One biased qubit and two modes with transverse coupling

With Pauli matrices X, Y, Z and untruncated oscillators a and b, in units of a's quantum,
H = 0.1X + 0.25Z + a†a + 0.5b†b + 0.6X(a + a†) + 0.6X(b + b†).
Bound the ground energy E from below, by sums of squares and by constraints on the ground state's moments.

Bounds are rounded outwards (lower ones down, upper ones up). Gaps and percentages come from the printed numbers, unless stated otherwise.

H is real. A Ritz state with up to 16 quanta gives E ≤ −1.19673816, which is S ≈ 0.927 below the uncoupled level at −0.2693. Dropping the squares A†A with A = 0.6X + a and 0.5A†A with A = 1.2X + b leaves −1.08 + 0.1X + 0.25Z, so E ≥ −1.3493, a gap of 0.16 S.

Any other squares A†A may be dropped too, if what remains acts on the qubit alone. Letting A combine a, a†, b, b† and qubit operators of the same symmetry gives −1.2214, closing 84% of that gap. Further terms in A, the best pair first, with the runners-up in brackets:
Zb and Zb†: −1.2095, 92% closed (in their place, the pair with Za would reach about −1.2154 and that with Xb −1.2184).
iYb and iYb†: −1.2007, 97% closed (in their place, the pair with Xb would reach about −1.2039 and that with Xa −1.2059).

Pruned and rounded, such a certificate is H = R + Σ Qᵢⱼvᵢ†vⱼ, with Q positive semidefinite and given by its lower triangle:
v = (X, iY, Z, a, a†, iYb, iYb†, Zb, Zb†),
Q = [0.377; −0.125, 0.737; −0.005, 0.006, 0.006; 0.588, −0.029, 0.005, 0.993; 0.012, −0.029, −0.005, 0, 0.007; 0.024, −0.12, −0.011, −0.015, 0.015, 0.041; −0.024, 0.12, 0.011, 0.015, −0.015, −0.04, 0.041; −0.035, 0.476, −0.013, 0.017, −0.002, −0.044, 0.044, 0.367; −0.035, 0.124, 0.013, 0.002, −0.017, −0.044, 0.044, 0.04, 0.051].
Expanding reproduces H's terms with oscillators, for example:
Xa: 0.588 + 0.012 = 0.6
Xb: 0.476 + 0.124 − 0.011 + 0.011 = 0.6
a†a: 0.993 + 0.007 = 1
b†b: 0.041 + 0.041 + 0.367 + 0.051 = 0.5
b: −0.12 + 0.12 − 0.013 + 0.013 = 0
iYa: 0.029 − 0.029 = 0
Za: 0.005 − 0.005 = 0
iYb: 0.035 − 0.035 = 0
Zb: −0.024 + 0.024 = 0
b²: −0.04 + 0.04 = 0
What remains is R = −1.219, so E ≥ −1.219. This short version closes 85% of the first gap.

Allowing every A that is linear in the oscillators is the same as minimizing ⟨H⟩ over moments of degree 2 with all ⟨A†A⟩ ≥ 0, and gives −1.1995. An eigenstate also has ⟨[H, O]⟩ = 0, which that optimum violates. Of the most violated cases, these four gain most, with shares from unrounded bounds:
[H, Zb] = −0.6iY − 0.2iYb − 0.5Zb − 1.2i(Yab + Ya†b + Yb² + Yb†b) has the mean 0.050. Imposed alone, it closes 14% of what is left.
[H, Xb] = −0.6 − 0.5Xb + 0.5iYb has the mean 0.011. Imposed alone, it closes 7.2% of what is left.
[H, Za] = −0.6iY − 0.2iYa − Za − 1.2i(Ya² + Ya†a + Yab + Yb†a) has the mean 0.027. Imposed alone, it closes 4.4% of what is left.
[H, iYb] = −0.6Z + 0.5Xb − 0.5iYb − 0.2Zb − 1.2(Zab + Za†b + Zb² + Zb†b) has the mean 0.051. Imposed alone, it closes 2.5% of what is left.
A ground state has ⟨O†[H, O]⟩ ≥ 0 as well, since O cannot lower its energy. The cases that limit the fourth moments are
O = a²: ⟨1.2Xa†²a + 2a†²a²⟩ ≤ 0.
O = ab: ⟨0.6(Xa†b†a + Xa†b†b) + 1.5a†b†ab⟩ ≤ 0.
O = b²: ⟨1.2Xb†²b + b†²b²⟩ ≤ 0.

In the table O runs over the products whose commutator fits the degree, and ⟨Oᵢ†[H, Oⱼ]⟩ is a positive matrix.
constraints | moments | lower bound | gap/S | time
degree 2: squares | 32 | −1.1995 | 0.0030 | 10 ms
and [H, O] | 32 | −1.19696 | 2.4e-4 | 20 ms
and O†[H, O] | 32 | −1.19696 | 2.4e-4 | 30 ms
degree 4: squares alone | 145 | −1.1995 | 0.0030 | 70 ms
and O†[H, O] for O = a², ab, b² | 145 | −1.19722 | 5.2e-4 | 50 ms
and [H, O] | 145 | −1.196753 | 1.6e-5 | 50 ms
and O†[H, O] | 145 | −1.19673819* | 3.2e-8 | 0.2 s
*Proved, but the solver was too inaccurate to tell whether these constraints give more.
Squares of degree 4 alone gain nothing, as their quartic terms cannot cancel. The solver's residuals are bounded with the ground state's ‖aᵏψ‖ ≤ 0.6ᵏ and ‖bᵏψ‖ ≤ 1.2ᵏ, which follow from taking those powers for O. Maximizing ⟨H⟩ under the last row's constraints gives E ≤ −1.1967375 with no trial state.

With ⟨H⟩ held below the Ritz bound, the sixth row encloses these moments of the equal mixture of ground states:
moment | first row's optimum (uncertified) | proved
⟨X⟩ | −0.940 | [−0.988, −0.985]
⟨Z⟩ | −0.155 | [−0.1343, −0.1334]
⟨Xa⟩ | −0.589 | [−0.5903, −0.5899]
⟨Xb⟩ | −1.171 | [−1.1770, −1.1760]
⟨a²⟩ | 0.354 | [0.3539, 0.3542]
⟨a†a⟩ | 0.351 | [0.3521, 0.3525]
⟨b†b⟩ | 1.390 | [1.404, 1.407]